Contact forces on a line: energy bounds for AAAABBB with masses 2 : 1

Particles on a continuous line, at zero total momentum, have H = Σpᵢ²/2mᵢ − Σgᵢⱼ δ(xᵢ − xⱼ), with ħ = 1, masses m_A = 2 and m_B = 1, and couplings g_AA = 0, g_AB = 1 and g_BB = 3. Like particles are bosons. Bound the bottom E of the spectrum of AAAABBB, and test its stability.

Bounds given as decimals are rounded outwards (lower ones down, upper ones up), and decimal values of ε down. Percentages come from the printed numbers.

Pairs. If the kinetic energy is shared out as Σaᵢⱼpᵢⱼ², with pᵢⱼ conjugate to xᵢ − xⱼ, each attractive pair contributes at least −g²/4a. With μ the reduced mass, the naive a = 1/(12μ) drops the pairs' overall motion, and Hall and Post's a = (mᵢ + mⱼ)/(2μΣm) does not. Their optimized version also mixes spectators' momenta into each pᵢⱼ (particles are numbered alphabetically). Percentages are gaps to the best upper bound, relative to its size.
The attractive pairs AB and BB get a = (1/8, 1/6) and E ≥ 12 × (−2) + 3 × (−27/2) = −129/2 (201%), or a = (9/44, 2/11) and E ≥ 12 × (−11/9) + 3 × (−99/8) = −1243/24 (142%). With p₁₅ = (p₁ − p₅)/2 − (27/214)(p₂ + p₃ + p₄) − (33/214)(p₆ + p₇) and p₅₆ = (p₅ − p₆)/2, the shares can be a = (0.2124, 0.5312), rounded down, and E ≥ −26.84 (25%).

Orderings. Cut space into the orderings of the particles, and split each contact's g into shares y and y′ for the two orderings that meet there. In one ordering, give the particles numbers u that step up by y from left to right. Completing the squares |∂ᵢΨ + 2mᵢuᵢΨ|², with Σmu shifted to 0, absorbs those shares and leaves the energy ε = −2[Σmu² − (Σmu)²/Σm], so E ≥ min ε. One choice is y = g/2. Another is Barta's, 2mᵢuᵢ = −∂ᵢ ln ψ for ψ = exp(−Σκᵢⱼ|xᵢ − xⱼ|) with κ = μg, and then ε is ψ's local energy. Mirror images are counted together.
Here κ = 0 (AA), 2/3 (AB) and 3/2 (BB).
ordering | ε for y = g/2 | 2mu from ψ | its ε
AAAABBB | −291/11 | −2, −2, −2, −2, −1/3, 8/3, 17/3 | −71/3
AAABABB | −199/11 | −2, −2, −2, −5/3, −2/3, 8/3, 17/3 | −217/9
AAABBAB | −346/11 | −2, −2, −2, −5/3, 4/3, 2/3, 17/3 | −193/9
AAABBBA | −675/11 | −2, −2, −2, −5/3, 4/3, 13/3, 2 | −47/3
AABAABB | −179/11 | −2, −2, −3, −2/3, −2/3, 8/3, 17/3 | −79/3
AABABAB | −192/11 | −2, −2, −3, −2/3, 4/3, 2/3, 17/3 | −71/3
AABABBA | −444/11 | −2, −2, −3, −2/3, 4/3, 13/3, 2 | −161/9
AABBAAB | −361/11 | −2, −2, −3, 0, 2/3, 2/3, 17/3 | −205/9
AABBABA | −493/11 | −2, −2, −3, 0, 2/3, 13/3, 2 | −17
AABBBAA | −73 | −2, −2, −3, 0, 3, 2, 2 | −13
ABAAABB | −13 | −2, −13/3, −2/3, −2/3, −2/3, 8/3, 17/3 | −91/3
ABAABAB | −144/11 | −2, −13/3, −2/3, −2/3, 4/3, 2/3, 17/3 | −83/3
ABAABBA | −368/11 | −2, −13/3, −2/3, −2/3, 4/3, 13/3, 2 | −197/9
ABABAAB | −168/11 | −2, −13/3, −2/3, 0, 2/3, 2/3, 17/3 | −241/9
ABABABA | −24 | −2, −13/3, −2/3, 0, 2/3, 13/3, 2 | −21
ABBAAAB | −276/11 | −2, −13/3, −4/3, 2/3, 2/3, 2/3, 17/3 | −83/3
BAAAABB | −91/11 | −17/3, −2/3, −2/3, −2/3, −2/3, 8/3, 17/3 | −325/9
BAAABAB | −80/11 | −17/3, −2/3, −2/3, −2/3, 4/3, 2/3, 17/3 | −301/9
BAABAAB | −8 | −17/3, −2/3, −2/3, 0, 2/3, 2/3, 17/3 | −293/9
Halving is limited by AABBBAA, where u = (0, 0, 1/2, 2, 7/2, 4, 4) and E ≥ −2[161/2 − 22²/11] = −73 (241%). Barta's choice is limited by BAAAABB, and gives E ≥ −325/9 (69%).

Best shares. Maximizing min ε, with y + y′ ≥ g at each contact, is a convex problem, whose solution is rounded here. The last column compares its multipliers with the orderings' probabilities in the best one-term trial state, each rounded so that they add up to 1.
ordering | y | ε | probability
AAAABBB | 0, 0, 0, 0.22, 1.5, 1.5 | −21.91 | 0.067 / 0.058
AAABABB | 0, 0, −0.15, 0.78, 1.11, 1.5 | −21.94 | 0.063 / 0.054
AAABBAB | 0, 0, −0.19, 1.5, −0.11, 2.02 | −21.75 | 0.064 / 0.061
AAABBBA | 0, 0, −0.19, 1.5, 1.5, −1.02 | −21.86 | 0.076 / 0.101
AABAABB | 0, −0.51, 1.15, 0, 1.1, 1.5 | −21.87 | 0.056 / 0.048
AABABAB | 0, −0.55, 1.19, 0.69, −0.1, 2.01 | −21.88 | 0.058 / 0.053
AABABBA | 0, −0.56, 1.19, 0.7, 1.5, −1.01 | −21.89 | 0.070 / 0.089
AABBAAB | 0, −0.59, 1.5, 0.31, 0, 1.98 | −21.92 | 0.057 / 0.055
AABBABA | 0, −0.59, 1.5, 0.3, 1.6, −0.98 | −21.98 | 0.071 / 0.092
AABBBAA | 0, −0.6, 1.5, 1.5, −0.6, 0 | −21.96 | 0.039 / 0.059
ABAAABB | −0.85, 1.51, 0, 0, 1.09, 1.5 | −21.97 | 0.047 / 0.037
ABAABAB | −0.9, 1.55, 0, 0.69, −0.09, 1.99 | −21.83 | 0.050 / 0.042
ABAABBA | −0.92, 1.56, 0, 0.7, 1.5, −0.99 | −21.91 | 0.062 / 0.070
ABABAAB | −0.95, 1.59, 0.3, 0.31, 0, 1.96 | −21.98 | 0.050 / 0.043
ABABABA | −0.96, 1.59, 0.3, 0.3, 1.59, −0.96 | −21.93 | 0.031 / 0.036
ABBAAAB | −0.98, 1.5, 0.7, 0, 0, 1.92 | −21.86 | 0.048 / 0.042
BAAAABB | 1.85, 0, 0, 0, 1.08, 1.5 | −21.90 | 0.035 / 0.022
BAAABAB | 1.9, 0, 0, 0.69, −0.08, 1.98 | −21.85 | 0.037 / 0.025
BAABAAB | 1.95, 0, 0.31, 0.31, 0, 1.95 | −21.97 | 0.019 / 0.013
So E ≥ −21.98, and with six decimals in y, E ≥ −21.90 (2.2%, 0.2 s).

Upper bounds. The state exp(−Σ c × gap between neighbours) is continuous if each rate c depends only on the two groups that the gap separates, and an ordering then has weight Π1/c, as does its mirror image.
Barta's ψ has c = 2 (A|AAABBB), 17/3 (B|AAAABB), 4 (AA|AABBB), 19/3 (AB|AAABB), 25/3 (BB|AAAAB), 6 (AAA|ABBB), 7 (AAB|AABB), 23/3 (ABB|AAAB) and 8 (BBB|AAAA), and the weighted mean of its ε gives E ≤ −20.17. Rates (3.1, 5.2, 5.5, 7, 7.8, 7.1, 8.1, 8.4, 7.9) give −21.29, and a sum of six such terms gives −21.43 (6.0 s).

Result. The same method bounds the fragments, whose energies are the break-up thresholds. For the whole cluster, −21.90 ≤ E ≤ −21.43. The thresholds obey E(AAABBB) ≥ −18.42, E(AABBB) + E(AA) ≥ −15.08, E(ABBB) + E(AAA) ≥ −11.92 and E(AAAA) + E(BBB) ≥ −9.00, and the rest are no lower than the last, so AAAABBB is stable by at least 3.0.